Partition function of an Ising spin glass on the Heawood graph

Spins σ = ±1 on sites a to n have H = −ΣJσσ′ over 21 bonds.
J = 1: ab, bk, cd, de, dm, ej, gh, hi, in, kl, lm, mn
J = −1: af, an, bc, ch, ef, fg, gl, ij, jk
Bound ln Z at kT = 2.

Bounds are rounded outwards (lower ones down, upper ones up), and the gaps between them come from the printed numbers.

As a trial state, keep only the tree af, bc, bk, cd, ch, ej, fg, gl, ij, in, jk, lm, mn. Correlations multiply along it, with t = tanh(1/2) = 0.4621, so the other bonds' J⟨σσ⟩ are: ab via fglmnijk, −t⁹; an via fglm, t⁵; de via cbkj, t⁵; dm via cbkjin, −t⁷; ef via jinmlg, t⁷; gh via lmnijkbc, −t⁹; hi via cbkj, t⁵; kl via jinm, t⁵. Gibbs–Bogoliubov adds (4t⁵ − 2t⁹)/T to 14 ln 2 + 13 ln cosh(1/2), so ln Z ≥ 11.306. Retuning the tree's correlations gives 11.315, with jk moving most, to −0.52.

If a random tree contains each bond with probability ρ, then H is the mean of tree models with couplings J/ρ, and convexity bounds ln Z from above. With the two trees
ab, af, bk, cd, ch, dm, ej, fg, gh, gl, hi, ij, mn
an, bc, bk, ch, de, ef, ej, gh, ij, in, jk, kl, lm
equally likely, ln Z ≤ 14 ln 2 + 8 ln cosh(1) + 5 ln cosh(1/2) ≤ 13.775. Over all 50,421 spanning trees, ρ is the effective resistance: 13/21 on every bond. That gives 13.551.

Any n sites can hold Σρ ≤ n − 1, and within that limit the best ρ evens out |J|/ρ. The densest part is the whole graph, with Σ|J| = 21 for 13 tree bonds. So ln Z ≤ 14 ln 2 + 13 ln cosh(21/26) ≤ 13.551, whatever the signs.

Splitting Z by the relative signs of some spins merges them into one, which feels the sum of their fields. Each line bounds one branch's ln Z with its own best ρ, after any constant ΣJσσ′/T among the merged spins.
a = c: field d − f − h − n; 13 ln 2 + 11 ln cosh(9/11) + ln cosh(1/2) ≤ 12.4632
a = −c: field 2b − d − f + h − n; 13 ln 2 + ln cosh(1) + 11 ln cosh(19/22) ≤ 13.1200
a = c = e: field 2d − 2f − h + j − n; 12 ln 2 + 2 ln cosh(1) + 8 ln cosh(7/8) + ln cosh(1/2) ≤ 12.0421
a = c = −e: field −h − j − n; 12 ln 2 + 8 ln cosh(3/4) + 3 ln cosh(1/2) ≤ 10.7443
a = −c = e: field 2b − 2f + h + j − n; 12 ln 2 + 2 ln cosh(1) + 8 ln cosh(7/8) + ln cosh(1/2) ≤ 12.0421
a = −c = −e: field 2b − 2d + h − j − n; 12 ln 2 + 2 ln cosh(1) + 8 ln cosh(7/8) + ln cosh(1/2) ≤ 12.0421
a = c = e = i: field 2d − 2f; 11 ln 2 + 2 ln cosh(1) + 3 ln cosh(2/3) + 5 ln cosh(1/2) ≤ 9.716
a = c = e = −i: field 2d − 2f − 2h + 2j − 2n; 11 ln 2 + 9 ln cosh(1) + ln cosh(1/2) ≤ 11.649
a = c = −e = i: field −2j; 11 ln 2 + ln cosh(1) + 9 ln cosh(1/2) ≤ 9.140
a = c = −e = −i: field −2h − 2n; 11 ln 2 + 2 ln cosh(1) + 3 ln cosh(2/3) + 5 ln cosh(1/2) ≤ 9.716
a = −c = e = i: field 2b − 2f + 2h; 11 ln 2 + 4 ln cosh(1) + 2 ln cosh(3/4) + 4 ln cosh(1/2) ≤ 10.357
a = −c = e = −i: field 2b − 2f + 2j − 2n; 11 ln 2 + 5 ln cosh(1) + 3 ln cosh(5/6) + 2 ln cosh(1/2) ≤ 10.974
a = −c = −e = i: field 2b − 2d + 2h − 2j; 11 ln 2 + 5 ln cosh(1) + 3 ln cosh(5/6) + 2 ln cosh(1/2) ≤ 10.974
a = −c = −e = −i: field 2b − 2d − 2n; 11 ln 2 + 4 ln cosh(1) + 2 ln cosh(3/4) + 4 ln cosh(1/2) ≤ 10.357
The table sums Z over these branches and those of further splits, giving each its own retuned tree for the lower bound. The spins are picked greedily for the upper bound, in an untimed search. Gaps are relative to ln Z − 14 ln 2, which by enumeration is 2.461.
spins merged | ln Z ≥ | ln Z ≤ | gap | time
ac | 11.462 | 13.538 | 84% | 0.2 s
ace | 11.713 | 13.228 | 62% | 0.3 s
acei | 11.987 | 12.727 | 30% | 0.3 s
aceig | 12.024 | 12.671 | 26% | 0.7 s
aceigk | 12.122 | 12.384 | 11% | 0.7 s
aceigkm | 12.165 | 12.166 | 0.041% | 0.2 s

Of 28 rings of 6 bonds, 18 are frustrated. Enumeration gives the levels −15 (×6), −13 (×48), −11 (×180), −9 (×446), … and ln Z = 12.165. Bethe's choice ρ = 1 gives 12.226, which the bounds already show to be too high. At other temperatures, without branching, ln Z is bounded as follows.
T | tree ≥ | exact | reweighted ≤
8 | 9.80 | 9.87 | 9.97
4 | 10.10 | 10.35 | 10.74
1 | 16.84 | 17.85 | 22.20
1/2 | 31.44 | 31.94 | 42.72